Two-electron density-matrix bounds for HBOH⁺ with B–O at 1.5 Å, (10e, 10o)

The model geometry is linear, with these bond lengths in Å: B–O 1.22; B–H1 1.19; O–H2 0.97. From there B–O is set to 1.5 Å, the pieces moving rigidly. H is the Coulomb Hamiltonian of 10 electrons in the 10 natural orbitals of a ¹A₁ CASSCF/def2-SVP solution, with 2 inner orbitals (2 a₁) kept full. This finite model is defined by its integrals in double precision, and its lower bounds say nothing about the continuum.

Orbitals (C2v labels; main atomic weights; outer means beyond the valence shells):
1 (a₁): σ(B–O, O–H2); O 2s 67%, H2 1s 18%
2 (a₁): σ(B–H1); H1 1s 38%, B 2s 34%
3 (a₁): σ(B–O, O–H2); O 2p 60%, B 2p 21%
4 (b₁), 5 (b₂): O 2pπ
6 (b₁), 7 (b₂): partly outer O pπ
8 (a₁): σ*(B–O); B 2s 45%, B 2p 17%, O 2p 15%
9 (a₁): σ*(O–H2); H2 1s 63%, O 2s 12%, non-valence 14%
10 (a₁): σ*(B–H1); H1 1s 48%, B 2p 35%

The determinant Φ with occupations |2222200000⟩ lies at −100.2828 hartree. E is H's lowest singlet eigenvalue, in millihartree (mEh) from there, and −E will be called the correlation energy. How closely does each positivity condition bound E, and what does it forbid?

Energy bounds are rounded outwards (lower ones down, upper ones up). The gaps and percentages that follow come from the printed numbers, and are rounded down where marked ≥.

⟨H⟩ is linear in the one- and two-electron density matrices (the moments), so its minimum under conditions that every state obeys is a lower bound, here certified in interval arithmetic. The minimizing moments are called the optimum. With annihilators a, occupations n = a†a and their total N, ⟨B†B⟩ ≥ 0 for any linear combination B of monomials aa (D), a†a† (Q) or a†a (G). For aaa (T1) or a†aa (T2), the three-electron terms cancel in ⟨B†B + BB†⟩ ≥ 0. The moments are spin-invariant, and obey the sum rules ⟨X(N − 10)⟩ = ⟨XS_z⟩ = 0 for X = 1 or a†a. So the 10 electrons form 15 singlet and 30 triplet pairs, as do the 10 holes. The 890 distinct moments fill blocks of these sizes.
operators | A₁ | A₂ | B₁ | B₂
D, Q, spin 0 | 27 | 4 | 12 | 12
D, Q, spin 1 | 17 | 4 | 12 | 12
G, spin 0 | 44 | 8 | 24 | 24
G, spin 1 | 44 | 8 | 24 | 24
T1, spin 1/2 | 118 | 48 | 82 | 82
T1, spin 3/2 | 32 | 24 | 32 | 32
T2, spin 1/2 | 360 | 144 | 248 | 248
T2, spin 3/2 | 150 | 72 | 114 | 114

H couples Φ by V = 253 mEh to a function with occupations |2221111000⟩ that lies Δ = 1866 above it, so those two alone reach about Δ/2 − √(V² + Δ²/4) = −34. Full CI (5,180 ¹A₁ functions) gives a state Ψ with the leading weights |2222200000⟩ 0.937, |2221111000⟩ 0.0086, |2220220000⟩ 0.0057, |2222002000⟩ 0.0057, |2211210100⟩ 0.0055, |2212101100⟩ 0.0055 and occupations 1.984, 1.982, 1.972, 1.965, 1.965, 0.034, 0.034, 0.030, 0.019, 0.015. Ψ proves E ≤ −163.343 and is numerically exact, so a lower bound's gap to that is its own slack. Among cheaper upper bounds, CISD (123 functions) gives −151.7, CISDT (583 functions) gives −152.7 and CISDTQ (1,791 functions) gives −162.83.

In the ladder, Pauli caps each spin orbital at one electron. An eigenvalue is the least value of a condition's mean square over B with coefficients of norm 1, and the last column has those below −10⁻⁵ of the next two conditions, at each optimum.
conditions | E ≥ | gap | gap over −E | seconds | eigenvalues
D | −9514 | 9350.657 | 5725% | 0.8 | Q −4.0, G −20
D+Pauli | −6373 | 6209.657 | 3802% | 0.8 | Q −1.0, G −7.1
DQ | −1999 | 1835.657 | 1124% | 0.9 | G −3.9, T1 −0.50
DG | −188.7 | 25.357 | 16% | 1.3 | Q −0.040, T1 −0.037
DQG | −180.12 | 16.777 | 10% | 1.5 | T1 −0.0071, T2 −0.012
DQG+T1 | −170.20 | 6.857 | 4.2% | 3.6 | T2 −0.0029
DQG+T2 | −164.015 | 0.672 | 0.41% | 23 | –
DQG+T1+T2 | −164.015 | 0.672 | 0.41% | 26 | –

D alone lets orbital 2 [σ(B–H1)] hold 4.86 electrons, and Pauli closes 34% of the D gap.

The D+Pauli optimum violates Q, for example on orbital 2 [σ(B–H1)]. For B = a†₂↑a†₂↓, B†B = (1−n₂↑)(1−n₂↓) = 1 − n₂↑ − n₂↓ + n₂↑n₂↓ has the mean 0.007 in Ψ, but −0.961 in that optimum. In all, Q closes 70% of the D+Pauli gap. Imposing this inequality alone gives E ≥ −6118, or 5.8% of the gain from Q.

The DQ optimum violates G, for example on orbitals 4, 5 [O 2pπ] and 6, 7 [partly outer O pπ]. Take B₁ = a†₄↑a₆↓ and B₂ = a†₅↑a₇↓.
rounded mean of | Ψ | DQ
B₁†B₁ = (1−n₄↑)n₆↓ = n₆↓ − n₄↑n₆↓ | 0.007 | −0.319
B₂†B₂ = (1−n₅↑)n₇↓ = n₇↓ − n₅↑n₇↓ | 0.007 | −0.319
B₁†B₂ = a†₆↓a₄↑a†₅↑a₇↓ = −a†₅↑a†₆↓a₇↓a₄↑ | −0.003 | −1.396
The last column's −0.319 for B₁ is already impossible, and the cross term makes it worse. For B = B₁ + B₂, ⟨B†B⟩ = −0.319 − 0.319 − 2×1.396 = −3.430, against 0.008 in Ψ. In all, G closes 99.1% of the DQ gap. Imposing this 2×2 block alone gives E ≥ −1931, or 3.7% of the gain from G. All of G on these 4 orbitals gives E ≥ −1855, or 7.9% of that gain.

The DG optimum violates Q, for example on orbitals 4, 5 [O 2pπ]. Take B₁ = a†₅↑a†₅↓ and B₂ = a†₄↑a†₄↓.
rounded mean of | Ψ | DG
B₁†B₁ = (1−n₅↑)(1−n₅↓) = 1 − n₅↑ − n₅↓ + n₅↑n₅↓ | 0.007 | 0.003
B₂†B₂ = (1−n₄↑)(1−n₄↓) = 1 − n₄↑ − n₄↓ + n₄↑n₄↓ | 0.007 | 0.003
B₁†B₂ = a₅↓a₅↑a†₄↑a†₄↓ = a†₄↑a†₄↓a₅↓a₅↑ | 0.002 | −0.009
In the last column the cross term's size exceeds the Cauchy–Schwarz limit √(0.003×0.003) = 0.003. For B = B₁ + B₂, ⟨B†B⟩ = 0.003 + 0.003 − 2×0.009 = −0.012, against 0.018 in Ψ. In all, Q closes 34% of the DG gap. Imposing this 2×2 block alone gives E ≥ −188.5, or 2.3% of the gain from Q. All of Q on these 2 orbitals gives E ≥ −188.5, or 2.3% of that gain.

The DQG optimum violates T1, for example on orbitals 2 [σ(B–H1)], 3 [σ(B–O, O–H2)], 8 [σ*(B–O)] and 10 [σ*(B–H1)]. Take B₁ = a₁₀↑a₈↑a₂↑ and B₂ = a₁₀↑a₈↑a₃↑ (braces are anticommutators).
rounded mean of | Ψ | DQG
{B₁†, B₁} = n₂↑n₈↑n₁₀↑ + (1−n₂↑)(1−n₈↑)(1−n₁₀↑) = 1 − n₂↑ − n₈↑ − n₁₀↑ + n₂↑n₈↑ + n₂↑n₁₀↑ + n₈↑n₁₀↑ | 0.0008 | −0.0002
{B₂†, B₂} = n₃↑n₈↑n₁₀↑ + (1−n₃↑)(1−n₈↑)(1−n₁₀↑) | 0.0027 | −0.0003
{B₁†, B₂} = [n₈↑n₁₀↑ − (1−n₈↑)(1−n₁₀↑)]a†₂↑a₃↑ = −(1 − n₈↑ − n₁₀↑)a†₂↑a₃↑ | −0.0013 | −0.0020
The last column's −0.0003 for B₂ is already impossible, and the cross term makes it worse. For B = B₁ + B₂, ⟨B†B + BB†⟩ = −0.0002 − 0.0003 − 2×0.0020 = −0.0045, against 0.0009 in Ψ. In all, T1 closes 59% of the DQG gap. Imposing this 2×2 block alone gives E ≥ −179.73, or 3.9% of the gain from T1. All of T1 on these 4 orbitals gives E ≥ −179.64, or 4.8% of that gain.

The DQG optimum violates T2, for example on orbitals 2 [σ(B–H1)], 4 [O 2pπ], 8 [σ*(B–O)] and 10 [σ*(B–H1)]. Take B₁ = a†₄↓a₈↑a₂↑ and B₂ = a†₄↓a₁₀↑a₂↑.
rounded mean of | Ψ | DQG
{B₁†, B₁} = n₂↑(1−n₄↓)n₈↑ + (1−n₂↑)n₄↓(1−n₈↑) = n₄↓ − n₂↑n₄↓ + n₂↑n₈↑ − n₄↓n₈↑ | 0.0085 | 0.0060
{B₂†, B₂} = n₂↑(1−n₄↓)n₁₀↑ + (1−n₂↑)n₄↓(1−n₁₀↑) | 0.0038 | 0.0007
{B₁†, B₂} = [n₂↑(1−n₄↓) − (1−n₂↑)n₄↓]a†₈↑a₁₀↑ = (n₂↑ − n₄↓)a†₈↑a₁₀↑ | −0.0046 | −0.0043
In the last column the cross term's size exceeds the Cauchy–Schwarz limit √(0.0060×0.0007) = 0.0020. For B = B₁ + 2B₂, ⟨B†B + BB†⟩ = 0.0060 + 4×0.0007 − 4×0.0043 = −0.0084, against 0.0053 in Ψ. In all, T2 closes 96% of the DQG gap. Imposing this 2×2 block alone gives E ≥ −180.09, or 0.2% of the gain from T2. All of T2 on these 4 orbitals gives E ≥ −180.02, or 0.6% of that gain.

T2 closes 90% of the DQG+T1 gap. Its eigenvalue −0.0029 at that optimum belongs to B = 0.24 a†₄↑a₆↑a₁↑ − 0.24 a†₅↑a₇↑a₁↑ − 0.24 n₂↑a₈↑ − 0.23 n₂↓a₈↑ − 0.18 a†₄↑a₆↑a₃↑ + …

The optima's moments, here and above, are uncertified. In this selection, n with no arrow counts both spins, and S is an orbital's spin.
rounded mean of | Ψ | DQG+T1+T2 | DQG+T1 | DQG | DQ
n₁ | 1.984 | 1.984 | 1.983 | 1.980 | 1.000
n₂ | 1.982 | 1.982 | 1.980 | 1.979 | 1.000
n₃ | 1.972 | 1.971 | 1.970 | 1.969 | 1.000
n₄, n₅ | 1.965 | 1.965 | 1.961 | 1.960 | 1.000
n₆, n₇ | 0.034 | 0.034 | 0.036 | 0.039 | 1.000
n₈ | 0.030 | 0.031 | 0.035 | 0.037 | 1.000
n₉ | 0.019 | 0.019 | 0.021 | 0.022 | 1.000
n₁₀ | 0.015 | 0.015 | 0.015 | 0.016 | 1.000
a†₆↑a†₆↓a₄↓a₄↑ | −0.078 | −0.078 | −0.080 | −0.077 | −0.067
a†₁₀↑a†₁₀↓a₂↓a₂↑ | −0.056 | −0.056 | −0.055 | −0.059 | 0.026
a†₈↑a†₈↓a₃↓a₃↑ | −0.055 | −0.055 | −0.058 | −0.060 | −0.456
S₄·S₆ | −0.012 | −0.012 | −0.012 | −0.012 | 1.195
S₃·S₈ | −0.008 | −0.008 | −0.008 | −0.007 | 0.071

So −164.015 ≤ E ≤ −163.343. CISD provably holds at least 151.7/180.12 ≥ 84.2% of the correlation energy by DQG, and 151.7/164.015 ≥ 92.4% by DQG+T1+T2.